Local-energy lower bounds in the triplet M = 0⁻ sector of charges −1, −1, +3 with masses 1, 1, 3 in a plane

Particles 1, 2 and 3 have charges −1, −1, +3 and masses 1, 1, 3, and move in a continuous plane, with 1/r potentials. The first two are identical, with spin ½. With ħ = 1,
H = p₁²/2 + p₂²/2 + p₃²/6 − 3/r₁ − 3/r₂ + 1/r₁₂,
where r₁ and r₂ are measured from particle 3 and p₃ = −p₁ − p₂.
The triplet M = 0⁻ sector has angular momentum 0, odd parity under reflection and antisymmetry in the positions of 1 and 2. It has no s orbitals, so its continuum starts at E∞ = −1.5, the 2p energy of the pair (1, 3), whose reduced mass is 0.75. Bound the bottom E₁ of its spectrum from below without knowing any higher level, with gaps relative to the binding energy B = E∞ − E₁.

Bounds and the final range are rounded outwards (lower ends down, upper ends up). Gaps come from the printed numbers.

Barta's inequality. Every function of the sector is A times a function of r₁, r₂, r₁₂, with A = x₁y₂ − y₁x₂. Take φ = N exp(−S) with N = A, which needn't be normalizable. Writing ψ = φf gives ⟨H⟩ = ∫ |φ|² Σᵢ|∇ᵢf|²/(2mᵢ) + ⟨Hφ/φ⟩, so E₁ is at least the infimum of the local energy Hφ/φ = V + Σᵢ(ΔᵢS − |∇ᵢS|² + 2∇ᵢS·∇ᵢN/N)/(2mᵢ), as the kinetic energy annihilates N. The poles of the potential V cancel if S's slope in each distance is exactly that pair's reduced mass times its attraction, divided by ½ (in a plane) plus the order of N's zero where that pair meets, here 0.75 × 3/1.5 and −0.5 × 1/1.5. That gives S₀ = 1.5r₁ + 1.5r₂ − (1/3)r₁₂ and, with θᵢ the angle at particle i,
Hφ/φ = −28/9 + 0.5 cos θ₁ + 0.5 cos θ₂ − 0.75 cos θ₃.
This is least on a straight line, since a stationary triangle would need all three cosines' coefficients to share a strict sign. With particle 1, 2 or 3 in the middle it is −139/36, −139/36 or −49/36, so E₁ ≥ −139/36. Dropping the repulsion and p₃² gives −4, which is worse. From above, 145 Hylleraas terms give E₁ ≤ −2.40917, which sets the scale B ≈ 0.9092.

Cubic corrections. Take S = S₀ + P/(ℓ² + r₁² + r₂²) with ℓ = 2, where the cubic P leaves those slopes unchanged wherever two particles meet. Hφ/φ is concave in P, so the best P solves a convex problem. Its terms were dropped one at a time, always the one least missed on a sample of triangles. The table admits them in the reverse order, and gives the best bound so far:
term added | E₁ ≥ | gap/B
r₁₂² | −139/36 | 1.6
(r₁³ + r₂³) | −3.241 | 0.91
(r₁ + r₂)(r₁r₂ − r₁₂²) | −2.984 | 0.63
[r₁r₂(r₁ + r₂ − r₁₂) + r₁₂(r₁² + r₂²)/2] | −2.962 | 0.61
r₁₂³ | −2.758 | 0.38
(r₁² + r₂²) | −2.704 | 0.32
With all the terms, ℓ = 0.7 gives −2.809, ℓ = 5 gives −2.801 and ℓ = 10 gives −3.019.

Certificates. Clearing denominators turns Hφ/φ − E into a polynomial of degree 11, and its Bernstein coefficients are checked to be nonnegative on boxes of size and shape that cover all triangles, however large. With P's coefficients rounded, which can cost a little,
P = 0.78r₁₂² − 0.59(r₁³ + r₂³) proves E₁ ≥ −3.243;
P = 0.7r₁₂² − 0.32(r₁³ + r₂³) − 0.085(r₁ + r₂)(r₁r₂ − r₁₂²) proves E₁ ≥ −2.989;
P = 0.46(r₁² + r₂²) + 0.54r₁₂² − 0.53(r₁³ + r₂³) − 0.16r₁₂³ − 0.29(r₁ + r₂)(r₁r₂ − r₁₂²) + 0.32[r₁r₂(r₁ + r₂ − r₁₂) + r₁₂(r₁² + r₂²)/2] proves E₁ ≥ −2.716. On a few triangles, the local energy of S₀ compares as follows with that for the last P, whose three parts use the unrounded slopes:
r₁, r₂, r₁₂ | Hφ/φ for S₀ | S's three slopes | V | terms linear in S | quadratic term | Hφ/φ
0.7, 1.4, 2.1 | −1.36 | 1.51, 1.28, 0.0988 | −5.95 | 6.00 | −2.25 | −2.20
0.7, 3.5, 2.8 | −3.86 | 1.52, 0.898, 0.105 | −4.786 | 4.973 | −2.486 | −2.299
0.7, 3.5, 4.2 | −1.36 | 1.57, 0.877, 0.118 | −4.905 | 5.030 | −1.990 | −1.865
1.4, 2.1, 2.8 | −2.14 | 1.36, 1.09, 0.151 | −3.21 | 2.82 | −2.21 | −2.60
2.1, 2.8, 3.5 | −2.41 | 1.28, 1.03, 0.154 | −2.21 | 1.84 | −2.06 | −2.43
4.2, 5.6, 7 | −2.41 | 1.27, 0.980, 0.122 | −1.11 | 0.88 | −1.91 | −2.14

What holds the cubic bound down at ℓ = 2. The dual optimum (uncertified) is a distribution over the triangles where Hφ/φ is least, here with r₁ ≤ r₂. Each row merges nearby triangles and shows the heaviest:
weight | r₁, r₂, r₁₂
61% | 1.42, 1.42, 2.23
14% | 0.714, 0.893, 0.179 (flat)
11% | infinitely large, as 1.00 : 1.00 : ≈ 0 (flat)
9% | ≈ 0, 1.37, 1.37 (flat)
5% | infinitely large, as ≈ 0 : 1.00 : 1.00 (flat)
< 1% | all others

Higher degrees. Take S = S₀ + P/(ℓ² + r₁² + r₂²)ⁿ, with P of degree 2n + 1 and ℓ from a coarse scan:
n | coefficients | ℓ | E₁ ≥ | gap/B | seconds
1 | 6 | 2 | −2.704 | 0.32 | 0.7
2 | 23 | 2 | −2.4472 | 0.042 | 3
3 | 55 | 1 | −2.41732 | 0.0090 | 20
4 | 106 | 2 | −2.41047 | 0.0014 | 60
So −2.41047 ≤ E₁ ≤ −2.40917. The binding energy lies between 0.90917 and 0.91047.